Ising diamond chain, with J₁, J₂, J₃, J₄, J₅, J₆ and h

Each cell of an infinite diamond chain has spins a, b and c, each ±1. A prime marks a spin of the previous cell. The energy is the sum over cells of w = J₁bc + J₂(ab + ac′) + J₃(ac + ab′) + J₄(bb′ + cc′) + J₅(bc′ + cb′) + J₆aa′b′c′ − h(a + b + c). Bound the least energy per cell, E₀, over all sequences, for (J₁, J₂, J₃, J₄, J₅, J₆, h) = (2, −1, 2, 2, 1, −2, 7), (−4, 2, 2, 3, 2, 2, 3) and (3, 6, −2, 1, 4, −4, 10).

A sequence is a walk v → v′ on 8 states, the last cell, and w(x) is the cost of appending x. For any function u, u(v′) − u(v) telescopes, so E₀ ≥ min [w + u(v′) − u(v)] over all steps. Any cycle's mean cost is an upper bound, and the best u reaches the minimum mean cycle.

For (2, −1, 2, 2, 1, −2, 7), no step is cheaper than appending +++ to +−−, so E₀ ≥ 2 − 4 − 2 − 2 − 21 = −27. Howard's policy iteration chooses one step p from each state, at first the cheapest. It keeps the best cycle, reroutes the states that miss it, and solves u(v) = w − (cycle mean) + u(v′) along p. The next round takes the steps of least w + u(v′). The table gives each round's p, after rerouting, and its u.

v | w(+++) | w(++−) | w(+−+) | w(+−−) | w(−++) | w(−+−) | w(−−+) | w(−−−) | p₁ | u₁ | p₂ | u₂ | p₃ | u₃
+++ | −13 | −13 | −7 | 1 | 1 | 9 | 3 | 19 | +++ | 0 | +++ | 0 | ++− | 0
++− | −13 | −5 | −3 | 13 | −11 | 5 | −5 | 19 | +++ | 0 | −−+ | −2 | −−+ | −2/3
+−+ | −19 | −15 | −5 | 7 | −5 | 7 | 5 | 25 | +++ | −6 | +++ | −6 | +++ | −16/3
+−− | −27 | −15 | −9 | 11 | −9 | 11 | 5 | 33 | +++ | −14 | +++ | −14 | +++ | −40/3
−++ | −9 | −9 | −3 | 5 | −3 | 5 | −1 | 15 | +++ | 4 | −−+ | 2 | −−+ | 10/3
−+− | −17 | −9 | −7 | 9 | −7 | 9 | −1 | 23 | +++ | −4 | +++ | −4 | +++ | −10/3
−−+ | −23 | −19 | −9 | 3 | −1 | 11 | 9 | 29 | +++ | −10 | +++ | −10 | +++ | −28/3
−−− | −23 | −11 | −5 | 15 | −13 | 7 | 1 | 29 | +++ | −10 | +++ | −10 | +++ | −28/3

Gaps are relative to the full range of the energy per cell, from the minimum to the maximum mean cycle, 128/3.
Round 1: repeating (+++) gives E₀ ≤ −13. A worst step, ++− → −−+, gives E₀ ≥ −5 − 10 = −15, a gap of 4.7%.
Round 2: repeating (+++) gives E₀ ≤ −13. The worst step, +++ → ++−, gives E₀ ≥ −13 − 2 = −15, a gap of 4.7%.
Round 3: repeating (++− −−+ +++) gives E₀ ≤ −41/3. Take u = u₃. Then no excess Δ = w + u(v′) − u(v) + 41/3 is negative:

v | u | Δ(+++) | Δ(++−) | Δ(+−+) | Δ(+−−) | Δ(−++) | Δ(−+−) | Δ(−−+) | Δ(−−−)
+++ | 0 | 2/3 | 0 | 4/3 | 4/3 | 18 | 58/3 | 22/3 | 70/3
++− | −2/3 | 4/3 | 26/3 | 6 | 14 | 20/3 | 16 | 0 | 24
+−+ | −16/3 | 0 | 10/3 | 26/3 | 38/3 | 52/3 | 68/3 | 44/3 | 104/3
+−− | −40/3 | 0 | 34/3 | 38/3 | 74/3 | 64/3 | 104/3 | 68/3 | 152/3
−++ | 10/3 | 4/3 | 2/3 | 2 | 2 | 32/3 | 12 | 0 | 16
−+− | −10/3 | 0 | 22/3 | 14/3 | 38/3 | 40/3 | 68/3 | 20/3 | 92/3
−−+ | −28/3 | 0 | 10/3 | 26/3 | 38/3 | 76/3 | 92/3 | 68/3 | 128/3
−−− | −28/3 | 0 | 34/3 | 38/3 | 74/3 | 40/3 | 80/3 | 44/3 | 128/3

Δ vanishes along −−+ → +++ → ++− → −−+, which repeats (+++ ++− −−+), so E₀ = (6J₂ + 2J₅ + 3J₆ − J₁ − 2J₃ − 2J₄ − 3h)/3 = −41/3. No other cycle ties. A cheapest fault, …(+++ ++− −−+) +++ +++ ++− −−+ (+++ ++− −−+)…, pays 2/3 on +++ → +++. Now vary h ≥ 0 alone. As E₀ is concave, certificates at the crossings and limits (not shown) prove the whole table.

a ground state | E₀ | range
(++− −−+) | −12 | 0 ≤ h ≤ 16/3
(+++ ++− −−+) | (−20 − 3h)/3 | 16/3 ≤ h ≤ 22/3
(+++) | 8 − 3h | h ≥ 22/3

For (−4, 2, 2, 3, 2, 2, 3), no step is cheaper than appending +++ to −−−, so E₀ ≥ −4 − 6 − 4 − 2 − 9 = −25.

v | w(+++) | w(++−) | w(+−+) | w(+−−) | w(−++) | w(−+−) | w(−−+) | w(−−−) | p₁ | u₁ | p₂ | u₂
+++ | 7 | 7 | 7 | −9 | −7 | 1 | 1 | −7 | +−− | 0 | −−− | 0
++− | −11 | 1 | −3 | −7 | −9 | 11 | 7 | 11 | +++ | 4 | +−− | 4
+−+ | −11 | −3 | 1 | −7 | −9 | 7 | 11 | 11 | +++ | 4 | +−− | 4
+−− | −21 | −1 | −1 | 3 | −19 | 9 | 9 | 21 | +++ | −6 | +++ | −5
−++ | 3 | 3 | 3 | −13 | −3 | 5 | 5 | −3 | +−− | −4 | +−− | −2
−+− | −7 | 5 | 1 | −3 | −13 | 7 | 3 | 7 | −++ | −2 | −++ | 1
−−+ | −7 | 1 | 5 | −3 | −13 | 3 | 7 | 7 | −++ | −2 | −++ | 1
−−− | −25 | −5 | −5 | −1 | −15 | 13 | 13 | 25 | +++ | −10 | +++ | −9

Gaps are relative to the full range, 41.
Round 1: repeating (+−− +++) gives E₀ ≤ −15. A worst step, +++ → −−−, gives E₀ ≥ −7 − 10 = −17, a gap of 4.9%.
Round 2: repeating (−−− +++) gives E₀ ≤ −16. Take u = u₂. Then no excess Δ = w + u(v′) − u(v) + 16 is negative:

v | u | Δ(+++) | Δ(++−) | Δ(+−+) | Δ(+−−) | Δ(−++) | Δ(−+−) | Δ(−−+) | Δ(−−−)
+++ | 0 | 23 | 27 | 27 | 2 | 7 | 18 | 18 | 0
++− | 4 | 1 | 17 | 13 | 0 | 1 | 24 | 20 | 14
+−+ | 4 | 1 | 13 | 17 | 0 | 1 | 20 | 24 | 14
+−− | −5 | 0 | 24 | 24 | 19 | 0 | 31 | 31 | 33
−++ | −2 | 21 | 25 | 25 | 0 | 13 | 24 | 24 | 6
−+− | 1 | 8 | 24 | 20 | 7 | 0 | 23 | 19 | 13
−−+ | 1 | 8 | 20 | 24 | 7 | 0 | 19 | 23 | 13
−−− | −9 | 0 | 24 | 24 | 19 | 8 | 39 | 39 | 41

Δ vanishes along −−− → +++ → −−−, which repeats (+++ −−−), so E₀ = J₁ − 2J₄ − 2J₅ − J₆ = −16. The only other such cycle, (+−− −++), shares no state with it, so there is no residual entropy. Now vary h ≥ 0 alone.

a ground state | E₀ | range
(+++ −−−) | −16 | 0 ≤ h ≤ 4
(+++ +−−) | −12 − h | 4 ≤ h ≤ 14
(+++) | 16 − 3h | h ≥ 14

For (3, 6, −2, 1, 4, −4, 10), no step is cheaper than appending +++ to +−−, so E₀ ≥ 3 − 2 − 8 − 4 − 30 = −41.

v | w(+++) | w(++−) | w(+−+) | w(+−−) | w(−++) | w(−+−) | w(−−+) | w(−−−) | p₁ | u₁ | p₂ | u₂ | p₃ | u₃ | p₄ | u₄
+++ | −13 | −5 | −21 | −1 | −1 | −1 | 15 | 27 | +−+ | −3 | +−− | 0 | +−− | 0 | +−+ | 0
++− | −27 | −15 | −19 | 5 | −7 | −3 | 25 | 41 | +++ | −12 | +++ | −6 | +++ | −6 | +++ | −5
+−+ | −11 | 13 | −15 | 21 | −23 | −7 | −3 | 25 | −++ | 0 | −+− | 0 | −++ | −4 | −++ | −1
+−− | −41 | −13 | −29 | 11 | −13 | 7 | 23 | 55 | +++ | −26 | +++ | −20 | +++ | −20 | +++ | −19
−++ | −5 | 3 | −13 | 7 | −9 | −9 | 7 | 19 | +−+ | 5 | −+− | −2 | −+− | −2 | −+− | 0
−+− | −35 | −23 | −27 | −3 | 1 | 5 | 33 | 49 | +++ | −20 | +++ | −14 | +++ | −14 | +++ | −13
−−+ | −19 | 5 | −23 | 13 | −15 | 1 | 5 | 33 | +−+ | −5 | +−+ | −2 | +−+ | −6 | +−+ | −2
−−− | −33 | −5 | −21 | 19 | −21 | −1 | 15 | 47 | +++ | −18 | +++ | −12 | +++ | −12 | +++ | −11

Gaps are relative to the full range, 69.
Round 1: repeating (−++ +−+) gives E₀ ≤ −18. The worst step, −++ → −+−, gives E₀ ≥ −9 − 20 − 5 = −34, a gap of 23%.
Round 2: repeating (+−− +++) gives E₀ ≤ −21. The worst step, +−+ → −++, gives E₀ ≥ −23 − 2 = −25, a gap of 5.8%.
Round 3: repeating (+−− +++) gives E₀ ≤ −21. The worst step, +++ → +−+, gives E₀ ≥ −21 − 4 = −25, a gap of 5.8%.
Round 4: repeating (+−+ −++ −+− +++) gives E₀ ≤ −22. Take u = u₄. Then no excess Δ = w + u(v′) − u(v) + 22 is negative:

v | u | Δ(+++) | Δ(++−) | Δ(+−+) | Δ(+−−) | Δ(−++) | Δ(−+−) | Δ(−−+) | Δ(−−−)
+++ | 0 | 9 | 12 | 0 | 2 | 21 | 8 | 35 | 38
++− | −5 | 0 | 7 | 7 | 13 | 20 | 11 | 50 | 57
+−+ | −1 | 12 | 31 | 7 | 25 | 0 | 3 | 18 | 37
+−− | −19 | 0 | 23 | 11 | 33 | 28 | 35 | 62 | 85
−++ | 0 | 17 | 20 | 8 | 10 | 13 | 0 | 27 | 30
−+− | −13 | 0 | 7 | 7 | 13 | 36 | 27 | 66 | 73
−−+ | −2 | 5 | 24 | 0 | 18 | 9 | 12 | 27 | 46
−−− | −11 | 0 | 23 | 11 | 33 | 12 | 19 | 46 | 69

Δ vanishes along −+− → +++ → +−+ → −++ → −+−, which repeats (+++ +−+ −++ −+−), so E₀ = J₃ + J₆ − J₂ − h = −22. No other cycle ties. A cheapest fault, …(+++ +−+ −++ −+−) +++ +−− +++ +−+ −++ −+− (+++ +−+ −++ −+−)…, pays 2 on +++ → +−−. Now vary h ≥ 0 alone.

a ground state | E₀ | range
(+−+ −+−) | −17 | 0 ≤ h ≤ 2
(+−+ −++ −+−) | (−49 − h)/3 | 2 ≤ h ≤ 13/2
(+++ +−+ −++ −+−) | −12 − h | 13/2 ≤ h ≤ 29/2
(+++) | 17 − 3h | h ≥ 29/2